The best shape of cluster for the periodic Anderson model on the sawtooth chain at n = 2

Spin-½ electrons move on an infinite one-dimensional lattice with sites A and B in each cell. Each site i also has a second orbital, labelled i′. Each cell's bonds, with the far end's cell offset in brackets, are of two types:
  α (base): A–A(1)
  β (teeth): A–B, B–A(1)
Coordination numbers are 4 for A, and 2 for B.

  H = −Σ_bonds t T_ij + Σ_sites [U₂ d_i′ + ε′ n_i′ − v T_ii′],

with T_ij = Σ_σ (c†_iσ c_jσ + h.c.), n_i = n_i↑ + n_i↓ and d_i = n_i↑ n_i↓. Here t = 1, U₂ = 8, ε′ = −2 and v = 0.75. There are n = 2 electrons per site, or 4 per cell, and e is the ground-state energy per site.

Which of these clusters of four sites gives the highest lower bound on e? Sites are named by position, so B1 is site B of cell 1.
  (a) A0 A1 A2 B2
  (b) B0 A1 A2 B2
  (c) A0 B0 A1 A2
  (d) A0 B0 A1 B1

Bounds are rounded outwards (lower ones down, upper ones up). Gaps come from the printed numbers.

Averaging a ground state over the lattice's symmetries keeps its energy and gives equivalent terms equal means. So if a cluster operator h has the same total coefficient, for each type of term, as one cell of H − μ Σ (n_i + n_i′), then 2e − 4μ = ⟨h⟩, which is at least the lowest level λ of h over all sectors of particle number and Sᶻ. Each bound has its own best μ, and a cluster's means refer to a mixture of the lowest states of h with the right density. A cell has one α bond and two β bonds, so with the sites numbered as listed, equal weights are:
cluster | bonds | shape | weight of a bond (α, β) | of a site (A, B)
(a) | α 12 23, β 34 | path | 1/2, 2 | 1/3, 1
(b) | α 23, β 12 34 | path | 1, 1 | 1/2, 1/2
(c) | α 13 34, β 12 23 | triangle, one dangling site | 1/2, 1 | 1/3, 1
(d) | α 13, β 12 23 34 | triangle, one dangling site | 1, 2/3 | 1/2, 1/2

Upper bounds come from trial states. Uncorrelated sites, filled at random so as to minimize just the on-site terms, have energy about −2.6026. A Hartree–Fock state in a tripled cell (local spins up to 0.49 per orbital, hardly any net spin) gives e ≤ −3.6358. Matrix-product states of bond dimension 16, 40 and 100 give e ≤ −3.6375, −3.6427 and −3.6431. A gap is the distance from a lower bound to −3.6431, relative to the energy −2.6026 + 3.6431 = 1.0405 gained over the uncorrelated sites.

Each bound is at its best μ. N lists the particle numbers in one optimal mixture, with uncertified probabilities.
cluster | equal weights | optimized weights | gap | N | seconds
(a) | −4.6609 | −4.3885 | 72% | 8 (0.99), 9 (0.01) | 31
(b) | −4.3518 | −4.3518 | 68% | 8 | 7
(c) | −4.0143 | −3.7604 | 11% | 7 (0.30), 8 (0.70) | 29
(d) | −3.9526 | −3.8063 | 16% | 8 | 25

Cluster (c) is best after optimization, while with equal weights (d) is best. Here a cluster with more bonds always gives the better optimized bound. Reweighting helps (a) most, by 0.2724.

The weights of (a), at μ = 0.16, round to
  h = −0.04 T_22′ − 0.71 T_33′ − 0.75 T_44′ − 0.04 T_12 − 0.96 T_23 − 2 T_34 + 0.49 d_2′ + 7.51 d_3′ + 8 d_4′ − 0.15 n_2′ − 2.01 n_3′ − 2.16 n_4′ − 0.16 n_3 − 0.16 n_4.
With 0, 1, 2, … electrons the lowest levels are about 0.00, −2.95, −5.77, −7.75, −9.14, −9.31, −9.410, −9.417, −9.417, −9.417, −9.412, −9.32, −8.98, −7.12, −4.83, 0.77, 6.72. The proved minimum gives e ≥ [−9.4173 + 0.16 × 4]/2 ≥ −4.3887. A separate certificate, not shown, has less rounded coefficients, and its own minimum over all particle numbers gives −4.3885.

The weights of (d), at μ = 0.87, round to
  h = −0.22 T_11′ − 0.53 T_33′ − 0.72 T_22′ − 0.03 T_44′ − T_13 − 0.82 T_12 − 0.95 T_23 − 0.23 T_34 + 2.25 d_1′ + 5.75 d_3′ + 7.72 d_2′ + 0.28 d_4′ − 0.84 n_1′ − 2.03 n_3′ − 2.77 n_2′ − 0.1 n_4′ − 0.47 n_1 − 0.4 n_3 − 0.87 n_2.
The levels are about 0.00, −3.17, −5.95, −8.17, −9.95, −10.80, −10.96, −11.062, −11.093, −11.078, −10.89, −10.55, −10.05, −9.24, −7.80, −4.00, 1.04. The proved minimum gives e ≥ [−11.0926 + 0.87 × 4]/2 = −3.8063.

For (c), at μ = 1.04, h is the sum over rows of the coefficient times the average of the operators.
operators | equal share | mean at equal shares (uncertified) | optimized coefficient, rounded
T_ii′ on A, total −0.75:
  T_11′ | 1/3 | 0.36 | −0.14
  T_33′ | 1/3 | 0.29 | −0.55
  T_44′ | 1/3 | 0.30 | −0.06
T_ij on α bonds, total −1:
  T_13 | 1/2 | 0.64 | −0.79
  T_34 | 1/2 | 1.42 | −0.21
T_ij on β bonds, total −2:
  T_12 | 1/2 | 1.55 | −0.92
  T_23 | 1/2 | 1.09 | −1.08
d_i′ on A, total 8:
  d_1′ | 1/3 | 0.004 | 1.52
  d_3′ | 1/3 | 0.004 | 5.86
  d_4′ | 1/3 | 0.01 | 0.62
n_i′ on A, total −3.04:
  n_1′ | 1/3 | 0.98 | −0.61
  n_3′ | 1/3 | 0.99 | −2.22
  n_4′ | 1/3 | 1.00 | −0.21
n_i on A, total −1.04:
  n_1 | 1/3 | 0.71 | −0.57
  n_3 | 1/3 | 0.80 | −0.52
  n_4 | 1/3 | 1.52 | 0.05
The terms that leave no choice add −0.75 T_22′ + 8 d_2′ − 3.04 n_2′ − 1.04 n_2.
The levels are about 0.00, −3.45, −6.42, −8.80, −10.74, −11.36, −11.59, −11.681, −11.682, −11.654, −11.44, −11.08, −10.66, −10.03, −9.10, −5.38, −0.32. The proved minimum gives e ≥ [−11.6818 + 1.04 × 4]/2 = −3.7609. A separate certificate with less rounded coefficients gives −3.7604. Equal weights let ⟨n_4⟩ exceed ⟨n_1⟩ by 0.81, and the optimum brings both to about 0.87.

The gap 0.1173 of (c) splits among the terms of H by the difference of their uncertified means:
term | coefficient per site | mean in the bound | in the best trial state | part of the gap
T_ii′ on A | −0.375 | 0.48102 | 0.35459 | 0.0474
T_ii′ on B | −0.375 | 0.63135 | 0.40980 | 0.0831
T_ij on α bonds | −0.5 | 0.98676 | 0.71949 | 0.1336
T_ij on β bonds | −1 | 1.00102 | 1.09162 | −0.0906
d_i′ on A | 4 | 0.00969 | 0.00463 | −0.0202
d_i′ on B | 4 | 0.01610 | 0.00882 | −0.0291
n_i′ on A | −1 | 0.97643 | 0.97794 | −0.0015
n_i′ on B | −1 | 0.97550 | 0.98102 | −0.0055
These approximate parts add up to 0.1172.

Two shapes can share H, each adding its own λ. Pairing (c) with (d) gains nothing at this precision. No other pair was tried.

Result: −3.7604 ≤ e ≤ −3.6431, a gap of 11%. The lower bound comes from the separate certificate for cluster (c).

With U₂ set to zero, the optimized bounds become (a) −5.1936, (b) −5.1602, (c) −5.0159 and (d) −5.0721, so the lead is unchanged.